A sum of squares for the Hubbard model on a single bond

The operator cᵢσ removes an electron of spin σ, with nᵢσ = c†ᵢσcᵢσ and nᵢ = nᵢ↑ + nᵢ↓. Summing over both spins, over all sites and over the bond 1–2, H = −Σ t(c†ᵢσcⱼσ + h.c.) + Σ U nᵢ↑nᵢ↓. There are N particles. Enclose the lowest eigenvalue E₀ for
  (a) t = 1; U = 4; N = 3
  (b) t = 1; U = −2; N = 2

Bounds are rounded outwards (lower ones down, upper ones up). Unless stated otherwise, percentages come from the rounded numbers as printed.

(a) The aim is to write the energy as a constant plus squares A†A, whose means cannot be negative. H is unchanged by complex conjugation, ↑ ↔ ↓ and the site permutation (1 2). Average the ground state over the group that these generate, and write ≃ between operators that then have equal means. Then H ≃ −4c†₁↑c₂↑ + 8n₁↑n₁↓. Take
  A₁ = c†₁↑ + c†₂↑
    A₁†A₁ = 2 − n₁↑ − n₂↑ − (c†₁↑c₂↑ + h.c.) ≃ 2 − 2n₁↑ − 2c†₁↑c₂↑
  A₂ = c†₂↑c†₂↓ (a Q condition, as squares of pairs c†c† are called)
    A₂†A₂ = 1 − n₂↑ − n₂↓ + n₂↑n₂↓ ≃ 1 − 2n₁↑ + n₁↑n₁↓
  (Σn − 3) ≃ −3 + 4n₁↑, whose mean is 0
Let W = 2A₁†A₁ + 8A₂†A₂ + 5(Σn − 3), and compare it with the energy term by term:
operator | coefficient in W | in H
c†₁↑c₂↑ | 2·(−2) = −4 | −4
n₁↑n₁↓ | 8 | 8
n₁↑ | 2·(−2) + 8·(−2) + 5·4 = 0 | 0
1 | 2·2 + 8 + 5·(−3) = −3 | 0
So H ≃ W + 3. As ⟨W⟩ ≥ 0, E₀ ≥ 3.

For an upper bound, take the state (unnormalized; a ket lists its sites' occupations 0, ↑, ↓ or 2, and its own creation operators stand in the order of those sites, ↑ before ↓):
  |2↑⟩ − |↑2⟩ on sites 1 and 2, with ⟨c†₁↑c₂↑⟩ = 0, ⟨c†₁↓c₂↓⟩ = ⟨n₁↑n₁↓⟩ = ⟨n₂↑n₂↓⟩ = 1/2
This gives −2·(1/2) = −1 from the hopping and 8·(1/2) = 4 from the interaction. So ⟨H⟩ = 3. The bounds meet, so E₀ = 3.

(b) Average as before. Then H ≃ −4c†₁↑c₂↑ − 4n₁↑n₁↓. Take
  A₁ = n₁↑ + 4n₂↓ − 3c†₁↑c₂↑ + n₁↑n₁↓ − 4n₂↑n₂↓
    A₁†A₁ = n₁↑ + 9n₂↑ + 16n₂↓ + 3n₁↑n₁↓ − 9n₁↑n₂↑ + 8n₁↑n₂↓ − 16n₂↑n₂↓ + 8n₁↑n₁↓n₂↓ − 8n₁↑n₂↑n₂↓ − 8n₁↑n₁↓n₂↑n₂↓ − (3c†₁↑c₂↑ + 3n₁↓c†₁↑c₂↑ + 12n₂↓c†₁↑c₂↑ + h.c.) ≃ 26n₁↑ − 6c†₁↑c₂↑ − 13n₁↑n₁↓ − 9n₁↑n₂↑ + 8n₁↑n₂↓ − 30n₁↑c†₁↓c₂↓ − 8n₁↑n₁↓n₂↑n₂↓
  A₂ = 5c†₂↑c₁↓ − 9c†₂↑c₂↓ (a G condition, as squares of one-body operators are called)
    A₂†A₂ = 25n₁↓ + 81n₂↓ − 25n₁↓n₂↑ − 81n₂↑n₂↓ − (45c†₁↓c₂↓ − 45n₂↑c†₁↓c₂↓ + h.c.) ≃ 106n₁↑ − 90c†₁↑c₂↑ − 81n₁↑n₁↓ − 25n₁↑n₂↓ + 90n₁↑c†₁↓c₂↓
  (Σn − 2) ≃ −2 + 4n₁↑, whose mean is 0
Let W = 3A₁†A₁ + A₂†A₂ − 46(Σn − 2):
operator | in W | in 30H
c†₁↑c₂↑ | 3·(−6) − 90 = −108 | −120
n₁↑n₁↓ | 3·(−13) − 81 = −120 | −120
n₁↑ | 3·26 + 106 − 46·4 = 0 | 0
n₁↑n₂↓ | 3·8 − 25 = −1 | 0
n₁↑c†₁↓c₂↓ | 3·(−30) + 90 = 0 | 0
n₁↑n₂↑ | 3·(−9) = −27 | 0
n₁↑n₁↓n₂↑n₂↓ | 3·(−8) = −24 | 0
1 | −46·(−2) = 92 | 0
So 30H ≃ W − 92 − 12c†₁↑c₂↑ + 27n₁↑n₂↑ + n₁↑n₂↓ + 24n₁↑n₁↓n₂↑n₂↓. As ⟨W⟩ ≥ 0 and products of n's have means in [0, 1] and the other terms in [−½, ½], E₀ ≥ (−92 − 6)/30 = −49/15 ≥ −3.2667.

For an upper bound, take the state:
  3|20⟩ + 2|↑↓⟩ − 2|↓↑⟩ + 3|02⟩ on sites 1 and 2, with ⟨c†₁↑c₂↑⟩ = ⟨c†₁↓c₂↓⟩ = 6/13, ⟨n₁↑n₁↓⟩ = ⟨n₂↑n₂↓⟩ = 9/26
This gives −4·(6/13) = −24/13 from the hopping and −4·(9/26) = −18/13 from the interaction. So ⟨H⟩ = −42/13 ≤ −3.2307.

Hence −3.2667 ≤ E₀ ≤ −3.2307, a gap of 2.0% of the energy that the trial state gains by hopping (1.846). Numerically (uncertified) E₀ ≈ −3.2361, so the lower bound has 85% of the slack. Of the unrounded lower bound's slack in the ground state, in shares rounded to add up, the squares in turn hold 4%, 12%, and the leftover terms 84%.